Two qubits with XX coupling, and one mode with longitudinal coupling

With Pauli matrices X, Y, Z and an untruncated oscillator a, in units of a's quantum,
H = Z₁ + Z₂ + X₁X₂ + a†a + 0.6Z₂(a + a†).
Bound the ground energy E from below, by sums of squares and by constraints on the ground state's moments.

Bounds are rounded outwards (lower ones down, upper ones up). Gaps and percentages come from the printed numbers.

H is real and commutes with Z₁Z₂. A Ritz state with up to 8 quanta gives E ≤ −2.54665797, which is S ≈ 0.311 below the uncoupled level at −2.236. Dropping the square A†A with A = 0.6Z₂ + a leaves −0.36 + Z₁ + Z₂ + X₁X₂, so E ≥ −2.5961, a gap of 0.16 S.

Any other squares A†A may be dropped too, if what remains acts on the qubits alone. Letting A combine a, a† and qubit operators of the same symmetry gives −2.5480, closing 97% of that gap. Further terms in A, the best pair first, with the runners-up in brackets:
Z₁a and Z₁a†: −2.546702, 99.9% closed (in their place, the pair with Z₂a would reach about −2.546702 and that with X₁X₂a −2.547523).

Pruned and rounded, such a certificate is H = R + Σ Qᵢⱼvᵢ†vⱼ, with Q positive semidefinite and given by its lower triangle:
v = (Z₁, Z₂, Y₁Y₂, Z₁Z₂, a, a†, Z₁a, Z₁a†),
Q = [0.318; 0.134, 0.249; −0.183, −0.176, 0.182; 0.486, 0.468, −0.5, 1.44; −0.09, −0.061, 0.089, −0.363, 0.298; 0.09, 0.086, −0.089, 0.246, −0.045, 0.044; −0.097, 0.025, −0.094, 0.315, −0.046, 0.046, 0.608; 0.097, 0.092, −0.094, 0.26, −0.046, 0.046, 0.045, 0.05].
Expanding reproduces H's terms with oscillators, here up to adjoints:
Z₂a: −0.061 + 0.086 + 0.315 + 0.26 = 0.6
a†a: 0.298 + 0.044 + 0.608 + 0.05 = 1
a: −0.097 + 0.097 = 0
Z₁a: −0.09 + 0.09 = 0
iX₁Y₂a: −0.094 + 0.094 = 0
Y₁Y₂a: 0.089 − 0.089 = 0
Z₁Z₂a: 0.025 + 0.092 − 0.363 + 0.246 = 0
a²: −0.045 + 0.045 = 0
Z₁a²: −0.046 + 0.046 = 0
Z₁a†a: −2·0.046 + 2·0.046 = 0
What remains is R = −2.283 − 0.028(Z₁ − Z₂) − 0.268Z₁Z₂, whose lowest eigenvalue gives E ≥ −2.551. This short version closes 91% of the first gap.

Allowing every A that is linear in the oscillator is the same as minimizing ⟨H⟩ over moments of degree 2 with all ⟨A†A⟩ ≥ 0, and gives −2.5466597. An eigenstate also has ⟨[H, O]⟩ = 0.
A ground state has ⟨O†[H, O]⟩ ≥ 0 as well, since O cannot lower its energy. One case limits the fourth moment:
O = a²: ⟨1.2Z₂a†²a + 2a†²a²⟩ ≤ 0.

In the table O runs over the products whose commutator fits the degree, and ⟨Oᵢ†[H, Oⱼ]⟩ is a positive matrix. A row keeps the bound from a subset of its constraints if that came out higher.
constraints | moments | lower bound | gap/S | time
degree 2: squares | 27 | −2.5466597 | 5.6e-6 | 20 ms
and [H, O] | 27 | −2.54665859 | 2.0e-6 | 20 ms
and O†[H, O] | 27 | −2.54665859 | 2.0e-6 | 50 ms
degree 4: squares alone | 65 | −2.5466597 | 5.6e-6 | 30 ms
and O†[H, O] for O = a² | 65 | −2.54665806 | 2.9e-7 | 40 ms
and [H, O] | 65 | −2.54665802 | 1.6e-7 | 40 ms
and O†[H, O] | 65 | −2.54665798* | 3.2e-8 | 0.1 s
*Proved, but the solver was too inaccurate to tell whether these constraints give more.
Squares of degree 4 alone gain nothing, as their quartic terms cannot cancel. The solver's residuals are bounded with the ground state's ‖aᵏψ‖ ≤ 0.6ᵏ, which follows from taking those powers for O. Maximizing ⟨H⟩ under the last row's constraints gives E ≤ −2.5466579 with no trial state.

With ⟨H⟩ held below the Ritz bound, the sixth row encloses these moments of the equal mixture of ground states:
moment | first row's optimum (uncertified) | proved
⟨Z₁⟩ | −0.929 | [−0.9293, −0.9292]
⟨Z₂⟩ | −0.929 | [−0.9293, −0.9292]
⟨X₁X₂⟩ | −0.363 | [−0.3627, −0.3626]
⟨Z₂a⟩ | −0.532 | [−0.5316, −0.5315]
⟨a²⟩ | 0.319 | [0.3189, 0.3190]
⟨a†a⟩ | 0.312 | [0.3122, 0.3123]